Delsarte–Yudin bounds for 17 particles on the sphere S⁶ with the attractive–repulsive power law r³ − 5r

N = 17 classical particles lie on the unit sphere in ℝ⁷, and r is the chord between two. The energy E sums r³ − 5r over all 136 pairs, and E₀ is its minimum. Particles may coincide.

Bounds are rounded outwards (lower ones down, upper ones up). Gaps and the slack on the trial come from the printed bounds, and shares of the slack are rounded so that they add up.

Write r³ − 5r as f(t), with t = x·y = 1 − r²/2. The zonal polynomials of S⁶ are P₁ = t, P₂ = (7t² − 1)/6, P₃ = (3t³ − t)/2, P₄ = (33t⁴ − 18t² + 1)/16, P₅ = (143t⁵ − 110t³ + 15t)/48, … By the addition theorem, each structure factor S_k = 1 + (2/17) Σ_pairs P_k(t) is a sum of squares. For h = Σ c_k P_k,
E = 144.5 c₀ − 8.5 h(1) + Σ_pairs (f − h) + 8.5 Σ_(k≥1) c_k S_k,
so E₀ ≥ 144.5 c₀ − 8.5 h(1) if h ≤ f and c₁, c₂, … ≥ 0. Numerically f = −3.94 − 0.448 P₁ + 1.91 P₂ + 0.625 P₃ + 0.348 P₄ + 0.230 P₅ + 0.165 P₆ + … The negative P₁ term rules out h = f.

Linear programs find h, and interval arithmetic proves h ≤ f. The dual optimum (uncertified) gives a particle w partners at each contact point t, and its first negative S_k shows the least degree worth trying next.
degree | t (w) with w ≥ 0.01 | f(t) | lower bound | next S_k ≤ −0.002 (k ≤ 14) | seconds
1 | 0.167 (16) | −4.303 | −585.3 | S₂ = −1.1 | 0.01
2 | 0.299 (16) | −4.26 | −579.5 | S₃ = −0.75 | 0.05
3 | 0.155 (12.1), 0.54 (3.9) | −4.303, −3.913 | −572.27 | – | 0.03

The best of 300 descents has, numerically, 5 kinds of site (8 + 4 + 2 + 2 + 1), with t from −0.396 to 0.521. Its S_k start 4.3, 0.27, 0.088, 0.64, 1.2, 1.3. Its verified energy gives −572.27 ≤ E₀ ≤ −565.67. Random positions average −536.21, so the correlation energy (the amount that the upper bound saves) is 29.46. Relative to the correlation energy, the gap is 67% at degree 1, 47% at 2 and 22% at 3.

A short certificate is exactly
h = −4.067 + 1.11 P₂ + 1.16 P₃,
with h ≤ f proved on 12 subintervals. It has h(1) = −1.797 against f(1) = 0, so E₀ ≥ −572.41. Its slack on the trial is 6.74. From unrounded values, the S_k supply 50.9% of that, including S₂ (38.0%) and S₃ (12.9%). The table shares out the rest, assigning the trial's pairs to the nearest local minimum of f − h.
t | P₂, P₃ | f | h | pairs | share of slack
0.157 | −0.138, −0.073 | −4.303 | −4.304 | 83 | 47.2%
0.549 | 0.185, −0.026 | −3.892 | −3.892 | 53 | 1.9%

The same h gives E₀ ≥ −2.0335N² + 0.8985N for every N.
N | lower | upper
15 | −444.06 | −438.52
16 | −506.20 | −500.09
17 | −572.41 | −565.67
18 | −642.69 | −635.44
19 | −717.03 | −709.22